Ground-state phase diagram of the Ising model on the two-sublattice bcc lattice

The infinite two-sublattice bcc lattice consists of the integer points (x, y, z) with all three coordinates even (type A) or all odd (type B), with metric R² = x² + y² + z². Each site has a spin σ = ±1, and H = Σ J σᵢσⱼ, counting each pair once, with couplings labelled by symmetry class.

class | R² | example | pairs per site
1 | 3 | (0,0,0) to (1,1,1), A–B | 4
2′ | 4 | (−1,1,1) to (1,1,1), B–B | 3/2
3 | 8 | (0,0,0) to (2,2,0), A–A | 3

Bound the ground-state energy per site, E₀, for all real J₁, J₂′ and J₃.

With spatial averages C = ⟨σᵢσⱼ⟩, the energy per site is E = 4J₁C₁ + (3/2)J₂′C₂′ + 3J₃C₃. An inequality that holds in every state of a small cluster can be averaged over all the cluster's symmetry images. That makes it a linear constraint on these moments in any configuration, periodic or not. Below, a, b, c, … are the values on a cluster's sites, in order, and brackets give the classes of their pairs.

On the triangle a (0,0,0), b (2,2,0), c (1,1,1) [ac, bc in class 1; ab in 3], ⟨(a+b−c)²⟩ = 3 − 4C₁ + 2C₃ ≥ 1, as the sum is odd, so L₁ = 1 − 2C₁ + C₃ ≥ 0.
On the triangle a (0,0,0), b (−1,1,1), c (1,1,1) [ab, ac in 1; bc in 2′], (b+c−a)² ≥ 1 gives L₂ = 1 − 2C₁ + C₂′ ≥ 0.
On the sites of L₁, (a+b+c)² ≥ 1 gives L₃ = 1 + 2C₁ + C₃ ≥ 0.
On the sites of L₂, (a+b+c)² ≥ 1 gives L₄ = 1 + 2C₁ + C₂′ ≥ 0.
On the centred tetrahedron a (0,0,0), b (2,2,0), c (1,1,1), d (2,0,2), e (0,2,2) [ac, bc, cd, ce in 1; ab, ad, ae, bd, be, de in 3], ⟨(a+b−c+d+e)²⟩ = 5 − 8C₁ + 12C₃ ≥ 1, so L₅ = 1 − 2C₁ + 3C₃ ≥ 0.
On the sites of L₅, ⟨(a+b+c+d+e)²⟩ = 5 + 8C₁ + 12C₃ ≥ 1, so L₆ = 1 + 2C₁ + 3C₃ ≥ 0.
On a (0,0,−2), b (−1,−1,−1), c (1,−1,−1), d (−1,1,−1), e (1,1,−1), f (0,−2,0), g (−2,0,0), k (0,0,0), l (2,0,0), m (0,2,0), o (−1,−1,1), p (1,−1,1), r (−1,1,1), s (1,1,1), t (0,0,2), add these lines, whose means follow the arrows:
  −3(bk + ck + dk + ek + ko + kp + kr + ks) − 4(ab + ac + ad + ae + bf + bg + cf + cl + dg + dm + el + em + fo + fp + go + gr + lp + ls + mr + ms + ot + pt + rt + st) → −120C₁
  3(bc + bd + bo + ce + cp + de + dr + es + op + or + ps + rs) → 36C₂′
  3(af + ag + al + am + fg + fl + ft + gm + gt + lm + lt + mt) → 36C₃
Over 2¹⁵ states the least sum is −48, so L₇ = 4 − 10C₁ + 3C₂′ + 3C₃ ≥ 0.
On the sites of L₇, add:
  4(ab + ac + ad + ae + bf + bg + cf + cl + dg + dm + el + em + fo + fp + go + gr + lp + ls + mr + ms + ot + pt + rt + st) + 3(bk + ck + dk + ek + ko + kp + kr + ks) → 120C₁
  3(bc + bd + bo + ce + cp + de + dr + es + op + or + ps + rs) → 36C₂′
  3(af + ag + al + am + fg + fl + ft + gm + gt + lm + lt + mt) → 36C₃
Over 2¹⁵ states the least sum is −48, so L₈ = 4 + 10C₁ + 3C₂′ + 3C₃ ≥ 0.

These, with the obvious 1 − C₂′ ≥ 0 and 1 − C₃ ≥ 0, enclose a polytope with 9 vertices. As E is linear, its least value at a vertex bounds E₀ from below.

vertex | k with Lₖ = 0 | C₁ | C₂′ | C₃ | E
I | 1, 2, 7 | 1 | 1 | 1 | (8J₁ + 3J₂′ + 6J₃)/2
II | 3, 4, 8 | −1 | 1 | 1 | (3J₂′ + 6J₃ − 8J₁)/2
III | 5, 6 | 0 | 1 | −1/3 | (3J₂′ − 2J₃)/2
IV | 2, 4 | 0 | −1 | 1 | (6J₃ − 3J₂′)/2
V | 1, 5 | 1/2 | 1 | 0 | (4J₁ + 3J₂′)/2
VI | 1, 5, 7 | 1/2 | 1/3 | 0 | (4J₁ + J₂′)/2
VII | 2, 4, 5, 6, 7, 8 | 0 | −1 | −1/3 | (−3J₂′ − 2J₃)/2
VIII | 3, 6 | −1/2 | 1 | 0 | (3J₂′ − 4J₁)/2
IX | 3, 6, 8 | −1/2 | 1/3 | 0 | (J₂′ − 4J₁)/2

Periodic structures realize these:
I: σ = +1 everywhere.
II: σ = −1 on type A and σ = +1 on type B.
III: σ = +1 only where z ≡ 0 mod 4 (4-site cell).
IV: σ = −1 only where x + y + z ≡ 1 mod 4 (4-site cell).
V: σ = −1 only at (0,0,0), with periods (2,2,2), (2,−2,2), (−2,2,2) (8-site cell).
VI: σ = −1 only where y − z ≡ 0, 2 mod 8 (8-site cell).
VII: σ = −1 only at (0,0,0), (1,1,1), (0,0,2), (1,3,3), with periods (2,0,2), (2,0,−2), (0,4,0) (8-site cell).
VIII: σ = +1 only at (0,0,0), (2,0,0), (0,2,0), with periods (2,2,2), (2,−2,2), (−2,2,2) (8-site cell).
IX: σ = −1 only where 3y + z ≡ 0, 2 mod 8 (8-site cell).

As all 9 are realized, the bound is always exact. A realized vertex is a ground state wherever no adjacent vertex (in brackets) is lower, for example:
III: 2J₁ + J₃ ≥ 0 (V), J₂′ ≤ 0 (VII), J₃ ≥ 2J₁ (VIII).
IV: 4J₁ + 3J₂′ ≥ 0 (I), 3J₂′ ≥ 4J₁ (II), J₃ ≤ 0 (VII).
V: 2J₁ + 3J₃ ≥ 0 (I), 2J₁ + J₃ ≤ 0 (III), J₂′ ≤ 0 (VI).
VI: 2J₁ + J₂′ + 3J₃ ≥ 0 (I), J₂′ ≥ 0 (V), 2J₁ + 2J₂′ + J₃ ≤ 0 (VII).
VII: 4J₁ + 3J₂′ + 4J₃ ≥ 0 (I), 3J₂′ + 4J₃ ≥ 4J₁ (II), J₂′ ≥ 0 (III), J₃ ≥ 0 (IV), 2J₁ + 2J₂′ + J₃ ≥ 0 (VI), 2J₂′ + J₃ ≥ 2J₁ (IX).
VIII: 3J₃ ≥ 2J₁ (II), 2J₁ ≥ J₃ (III), J₂′ ≤ 0 (IX).
IX: J₂′ + 3J₃ ≥ 2J₁ (II), 2J₁ ≥ 2J₂′ + J₃ (VII), J₂′ ≥ 0 (VIII).

The last table starts from the box in which each moment has its own range, and admits the Lₖ by cluster size. It counts the region's vertices and those that a structure realizes. The searches whose results were kept took 2 s.

inequalities | vertices | realized | relative volume
none | 8 | 2 | 3.86
up to 3 sites | 5 | 3 | 1.29
up to 5 sites | 9 | 7 | 1.02
up to 15 sites | 9 | 9 | 1.00